Weighted Anderson clusters for the spin-1 Heisenberg diamond chain with bonds between its nodes

Each cell n ∈ ℤ has spins aₙ, bₙ and cₙ of length 1 (ħ = 1), and

H = Σₙ [aₙ·bₙ + aₙ·cₙ + bₙ·aₙ₊₁ + cₙ·aₙ₊₁ + 0.5 bₙ·cₙ + aₙ·aₙ₊₁].

Bound the ground-state energy per cell, e, by sharing each coupling among its copies in a finite cluster, equally and then optimally.

Gaps come from the printed, rounded bounds.

If the translates of K add up to H, then e is at least K's lowest level. All bounds are verified and rounded outwards. On the consecutive sites a₁, b₁, c₁, a₂ (written a₁…a₂), equal shares give

K = a₁·b₁ + a₁·c₁ + b₁·a₂ + c₁·a₂ + (1/2) b₁·c₁ + a₁·a₂.

For total spin 0, with a₁ + b₁ of length 0, 1 or 2, the matrix is [[−4, −√3/3, 0], [−√3/3, −15/4, −√15/12], [0, −√15/12, −13/4]]. The sectors of K begin at −4.5 for total spin 0 (3 multiplets), −3.5 for 1 (6), −1.5 for 2 (6), 1.5 for 3 (3) and 5.5 for 4 (1). So e ≥ −4.5.

On a₁…b₂, equal shares give

K = (1/2) (a₁·b₁ + a₂·b₂ + b₁·c₁) + a₁·c₁ + b₁·a₂ + c₁·a₂ + a₁·a₂.

The lowest sectors of K begin at −3.5 for total spin 0 (6 multiplets), −(6 + √7)/2 ≈ −4.323 for 1 (15), −3.898 for 2 (15) and −2.428 for 3 (10). So e ≥ −4.323.

The lowest multiplet has ⟨a₁·b₁⟩ = 0.00 and ⟨a₂·b₂⟩ = −1.14. To first order, moving part of a positive coupling to a copy with a higher mean raises the level. Optimizing and rounding gives

K = (2/3) a₁·b₁ + (1/3) a₂·b₂ + a₁·c₁ + b₁·a₂ + c₁·a₂ + 0.5 b₁·c₁ + a₁·a₂.

The lowest sectors of K begin at −3.410 for total spin 0, −4.2294 for 1, −3.677 for 2 and −2.099 for 3. The lowest is a root of 4λ³ + 28λ² + 49λ + 9. So e ≥ −4.230.

Matrix-product states of bond dimension χ give e ≤ −3.359 (χ = 2), −3.617 (χ = 4), −3.631 (χ = 8) and −3.636 (χ = 16 to 48). For 9 of the 13 clusters tried, picked by their results, the table has the lower bound with equal shares, that level's total spin, and the bound with optimized shares. A gap is the distance to −3.636 as a fraction of |e| ≈ 3.636.

cluster | spins | states | equal shares | total spin | gap | optimized | gap | time
a₁…a₂ | 4 | 81 | −4.5 | 0 | 24% | −4.5 | 24% | 0.01 s
a₁…b₂ | 5 | 243 | −4.323 | 1 | 19% | −4.230 | 16% | 0.03 s
a₁…c₂ | 6 | 729 | −3.898 | 2 | 7.2% | −3.779 | 3.9% | 0.03 s
a₁…a₃ | 7 | 2187 | −4.00001 | 1 | 10% | −3.654 | 0.50% | 0.2 s
b₁…b₃ | 7 | 2187 | −4.318 | 0 | 19% | −3.779 | 3.9% | 0.3 s
c₁…c₃ | 7 | 2187 | −4.318 | 0 | 19% | −3.779 | 3.9% | 0.3 s
c₁…a₄ | 8 | 6561 | −3.953 | 2 | 8.7% | −3.653 | 0.47% | 1 s
a₁…c₃ | 9 | 19683 | −3.821 | 2 | 5.1% | −3.651 | 0.41% | 4 s
b₁…a₄ | 9 | 19683 | −3.821 | 2 | 5.1% | −3.651 | 0.41% | 3 s

So −3.651 ≤ e ≤ −3.636. The lower bound comes from the row a₁…c₃, by a separate certificate that is not printed. Optimized, a₁…c₂ already beats the −3.821 of nine spins with equal shares. The cluster b₁…b₃, which cuts a₁·b₁, a₁·c₁, a₁·a₂ on the left and a₃·c₃, b₃·a₄, b₃·c₃, a₃·a₄ on the right, leaves an optimized gap of 0.143, which is 7.9 times the 0.018 of a₁…a₃, which cuts b₀·a₁, c₀·a₁, a₀·a₁ on the left and a₃·b₃, a₃·c₃, a₃·a₄ on the right. On a₁…a₃ optimizing gains 0.34601. With the rest kept equal, reweighting aₙ·bₙ, aₙ·cₙ, bₙ·aₙ₊₁, cₙ·aₙ₊₁ and aₙ·aₙ₊₁ alone recovers over 99.9% of the unrounded gain; bₙ·cₙ alone, under 0.1%.

On b₁…a₄, the rounded shares below, listed from left to right, prove e ≥ −3.653. This cluster's −3.651 in the table above uses the shares before rounding. At the optimum, some state of the lowest level gives all copies of a term one mean. The means are uncertified.

term | copies' means at equal shares | new shares | common mean at the optimum | trial state
aₙ·bₙ | −1.30, −1.32 | 0.24, 0.76 | −1.194 | −1.191
aₙ·cₙ | −1.30, −1.32 | 0.24, 0.76 | −1.194 | −1.191
bₙ·aₙ₊₁ | −0.64, −0.79, −1.50 | 0.01, 0.76, 0.23 | −1.189 | −1.191
cₙ·aₙ₊₁ | −0.64, −0.79, −1.50 | 0.01, 0.76, 0.23 | −1.189 | −1.191
bₙ·cₙ | −1.00, 1.00, 1.00 | −0.06, 0.27, 0.29 | 1.000 | 1.000
aₙ·aₙ₊₁ | 0.30, 0.88 | 0.51, 0.49 | 0.615 | 0.627

With coupling J on aₙ·bₙ, aₙ·cₙ, bₙ·aₙ₊₁, cₙ·aₙ₊₁ and aₙ·aₙ₊₁, the cluster a₁…b₂ has these rounded best shares. The upper bounds use χ ≤ 16.

J | equal-share bound | shares of aₙ·bₙ | e ≥ | e ≤
0.25 | −1.639 | 0.25, 0 | −1.5 | −1.346
0.5 | −2.412 | 0.5, 0 | −2 | −1.694
1.5 | −6.572 | 0.9, 0.6 | −6.539 | −5.704
2 | −8.876 | 1.1, 0.9 | −8.858 | −7.772